Bounds on the lowest ²A₁ and ⁴B₂ levels of Li₃⁶⁺ (isosceles triangle with apex angle 30°, R = 0.8 bohr)

Three electrons move in the continuum around fixed nuclei: Li(1) and Li(3) are each a distance R from Li(2), at an angle of 30°, where R = 0.8. In atomic units Ĥ = h₁ + h₂ + h₃ + 1/r₁₂ + 1/r₁₃ + 1/r₂₃, with h = −∇²/2 − 3/r_Li(1) − 3/r_Li(2) − 3/r_Li(3). Energies omit the nuclear repulsion, 9/0.4141 + 2·9/0.8 ≈ 44.23. The point group is C2v, with Li(1) at (0, 0.21, −0.26), Li(2) at (0, 0, 0.52) and Li(3) at (0, −0.21, −0.26). In each of the sectors ²A₁ (totally symmetric) and ⁴B₂ (transforming like y), the levels are E₀ ≤ E₁ ≤ …, with each multiplet counted once. Enclose E₀.

Bounds are rounded outwards (lower ones and ρ down, upper ones up). Percentage gaps come from the printed numbers.

The simplest bound unites the centres. With the hydrogen-like g_A = −∇²/2 − 9/r_A, h = (1/3)g_Li(1) + (1/3)g_Li(2) + (1/3)g_Li(3), so dropping the repulsion and filling each g's shells gives at least −91.125 for doublets (1s² 2s) and −60.75 for quartets (1s 2s 2p). The states of h below −1.86 are counted by the eigenvalues above 1 of its Birman–Schwinger kernel. Expanding that in 1950 Sturmians, with a bound on the rest, shows that eigenvalue number 31 is at most 0.968, so there are only 30: 13×a₁ + 7×b₂ + 7×b₁ + 3×a₂. Gaussian orbitals |i⟩ approximate those, and 4×a₁ + 2×b₂ + 2×b₁ + a₂ more allow for correlation. Bounds on their residuals prove h ≥ Σ eᵢ|i⟩⟨i| − 1.86(1 − P), where P projects on all 39. These are the main ones used below, with their radius about the centre of charge, their mean inverse distance from each kind of centre (which shows where they sit) and their e:

orbital | √⟨r²⟩ | ⟨1/r_Li(1)⟩ | ⟨1/r_Li(2)⟩ | e
1a₁ | 0.465 | 3.15 | 1.52 | −16.179
2a₁ | 0.673 | 1.57 | 3.14 | −10.811
1b₂ | 0.716 | 2.13 | 1.20 | −8.722
1b₁ | 0.845 | 1.44 | 1.20 | −7.373
3a₁ | 1.2 | 1.26 | 0.89 | −6.089
4a₁ | 1.1 | 1.14 | 1.28 | −5.058
2b₂ | 1.2 | 1.08 | 1.13 | −4.816
1a₂ | 1.4 | 0.88 | 0.80 | −4.120
3b₂ | 1.7 | 0.89 | 0.67 | −3.972

Without repulsion a configuration has its bare energy, the sum of its e. Bazley's projection restores part of the repulsion: by Cauchy–Schwarz, 1/r₁₂ is at least the operator that is (Q r₁₂ Q)⁻¹ on a set Q of orbital pairs and 0 elsewhere. One use of it is to split Ĥ into pairs, as half the sum of hᵢ + hⱼ + 2/rᵢⱼ. Each term is then above −24.578 (³A₁) as a triplet and −28.259 (¹A₁) as a singlet. That gives (3/4)(−24.578 − 28.259) ≥ −39.628 for doublets, which have on average 3/2 pairs of each kind, and (3/2)(−24.578) ≥ −36.867 for quartets, whose three pairs are all triplets. With the three projected repulsions kept together, a state with an electron outside P is only known to lie above the other two electrons' bound plus that electron's −1.86. That is a ceiling on the bounds, at −30.241 − 1.86 = −32.101 for doublets and −25.768 − 1.86 = −27.628 for quartets. With all pairs in Q, the sectors with the lowest bounds are:

sector | lowest configuration | bare | configurations | E₀ ≥
²A₁ | (1a₁)² 2a₁ | −16.179 − 16.179 − 10.811 = −43.169 | 5306 | −38.423
²B₂ | (1a₁)² 1b₂ | −16.179 − 16.179 − 8.722 = −41.080 | 4938 | −36.159
²B₁ | (1a₁)² 1b₁ | −16.179 − 16.179 − 7.373 = −39.731 | 4938 | −35.201
²A₂ | (1a₁)² 1a₂ | −16.179 − 16.179 − 4.120 = −36.478 | 4578 | −32.829
⁴B₂ | 1a₁ 2a₁ 1b₂ | −16.179 − 10.811 − 8.722 = −35.712 | 2298 | −32.049
⁴B₁ | 1a₁ 2a₁ 1b₁ | −16.179 − 10.811 − 7.373 = −34.363 | 2298 | −30.913
⁴A₁ | 1a₁ 2a₁ 3a₁ | −16.179 − 10.811 − 6.089 = −33.079 | 2330 | −30.074
⁴A₂ | 1a₁ 1b₂ 1b₁ | −16.179 − 8.722 − 7.373 = −32.274 | 2213 | −28.723

The next bare energies in ²A₁ are (1a₁)² 3a₁ at −38.447, 1a₁ (2a₁)² at −37.801 and (1a₁)² 4a₁ at −37.416. The next bare energies in ⁴B₂ are 1a₁ 2a₁ 2b₂ at −31.806, 1a₁ 1b₂ 3a₁ at −30.990 and 1a₁ 2a₁ 3b₂ at −30.962. With Q limited to pairs of the lowest orbitals (31 s in all), the ceiling and the first two levels' bounds are:

orbitals | ²A₁ ceiling | E₀ ≥ | E₁ ≥ | ⁴B₂ ceiling | E₀ ≥ | E₁ ≥
2 | −32.374 | −38.938 | −36.604 | −27.741 | −34.604 | −30.992
3 | −32.347 | −38.911 | −36.577 | −27.741 | −32.377 | −30.698
4 | −32.339 | −38.902 | −36.569 | −27.741 | −32.377 | −30.698
6 | −32.293 | −38.814 | −34.872 | −27.712 | −32.329 | −30.669
9 | −32.281 | −38.753 | −34.702 | −27.694 | −32.277 | −29.807
13 | −32.272 | −38.743 | −34.681 | −27.693 | −32.242 | −29.009
30 | −32.248 | −38.692 | −34.602 | −27.679 | −32.204 | −28.956
34 | −32.228 | −38.632 | −34.578 | −27.667 | −32.158 | −28.915
39 | −32.101 | −38.423 | −34.375 | −27.628 | −32.049 | −28.864

For a normalized ψ of K symmetrized correlated Gaussians, λ = ⟨Ĥ⟩ is an upper bound and r = (Ĥ − λ)ψ is the residual. If λ < ρ ≤ E₁, then (Ĥ − E₀)(Ĥ − ρ) ≥ 0, which gives Temple's E₀ ≥ λ − ‖r‖²/(ρ − λ). Even with half its kinetic energy, h is certified to stay above −23. So with T the electrons' kinetic energy and any s > 0, Ĥ + c ≥ (T + s)/2 for c = 69 + s/2. Dividing the product by Ĥ + c discounts the residual's short wavelengths, and gives the weighted bound E₀ ≥ λ − μ(ρ + c)/(ρ − λ) for a certified μ ≥ 2⟨r|(T + s)⁻¹|r⟩. Both norms are rounded up far enough to cover the rounding of λ.

²A₁ has ρ = −34.38, s = 10 and c = 74:

K | λ | ‖r‖² | μ | Temple's bound | weighted bound | seconds
4 | −37.767 | 81.0 | 0.568 | −61.7 | −44.412 | 0.3
8 | −38.016 | 70.9 | 0.322 | −57.6 | −41.525 | 0.7
16 | −38.121 | 51.8 | 0.133 | −52.0 | −39.530 | 1.7
32 | −38.171 | 23.3 | 0.0411 | −44.32 | −38.601 | 4.9
64 | −38.187 | 16.2 | 0.0126 | −42.45 | −38.319 | 18
128 | −38.1912 | 8.25 | 0.00295 | −40.36 | −38.2219 | 71
256 | −38.19221 | 3.36 | 0.000632 | −39.074 | −38.19878 | 280

In the last row ρ − λ = 3.81221, so the weighted bound subtracts 0.000632·39.62/3.81221 ≤ 0.00657.

⁴B₂ has ρ = −28.864, s = 20 and c = 79:

K | λ | ‖r‖² | μ | Temple's bound | weighted bound | seconds
2 | −30.758 | 104 | 1.46 | −85.7 | −69.406 | 0.2
4 | −31.368 | 84.7 | 0.748 | −65.2 | −46.345 | 0.4
8 | −31.729 | 67.9 | 0.367 | −55.5 | −38.152 | 0.8
16 | −31.896 | 42.5 | 0.134 | −46.0 | −34.112 | 2.4
32 | −31.953 | 25.5 | 0.0448 | −40.21 | −32.681 | 6.5
64 | −31.970 | 15.2 | 0.0138 | −36.87 | −32.193 | 21
128 | −31.9759 | 7.71 | 0.00313 | −34.46 | −32.0264 | 87

In the last row ρ − λ = 3.1119, so the weighted bound subtracts 0.00313·50.136/3.1119 ≤ 0.0505.

Here are the lower bounds together. In brackets is each one's gap to the best upper bound, relative to the ionization energy (the ion's ground energy, from a separate trial function, less this level's upper bound: −30.090 + 38.192 = 8.102 for ²A₁) and the mean electron repulsion (3.599 for ⁴B₂).

method | ²A₁ | ⁴B₂
united centres | −91.125 (653%) | −60.75 (800%)
bare | −43.169 (61%) | −35.712 (104%)
pairs | −39.628 (18%) | −36.867 (136%)
Bazley, 39 orbitals | −38.423 (2.8%) | −32.049 (2.0%)
Temple | −39.074 (11%) | −34.46 (69%)
weighted | −38.19878 (0.081%) | −32.0264 (1.4%)
E₀ ∈ | [−38.19878, −38.19221] | [−32.0264, −31.9759]

⁴B₂ − ²A₁ is in [6.16581, 6.22288], and the first row whose bound on ⁴B₂ proves that order is "bare". Adding at least 44.233 for the centres puts ²A₁ above 6.034, at least 19.534 above separated ground-state Li²⁺ + Li²⁺ + Li²⁺ (−9/2 − 9/2 − 9/2 = −13.5). Adding at least 44.233 for the centres puts ⁴B₂ above 12.206, at least 25.706 above separated ground-state Li²⁺ + Li²⁺ + Li²⁺. The lowest doublet is ²A₁, as the same methods give ²B₂ ≥ −36.159, ²B₁ ≥ −35.201 and ²A₂ ≥ −32.829. The lowest quartet is ⁴B₂, as the same methods give ⁴B₁ ≥ −30.913, ⁴A₁ ≥ −30.074 and ⁴A₂ ≥ −28.723. The last trial functions have these means, which are not bounds (Σ runs over the electrons or their pairs, and equivalent centres are averaged):

state | kinetic energy | r₁₂ | Σ1/rᵢⱼ | Σ1/r_Li(1) | Σ1/r_Li(2)
²A₁ | 20.536 | 0.814 | 4.760 | 7.547 | 6.068
⁴B₂ | 20.959 | 0.965 | 3.599 | 6.551 | 5.743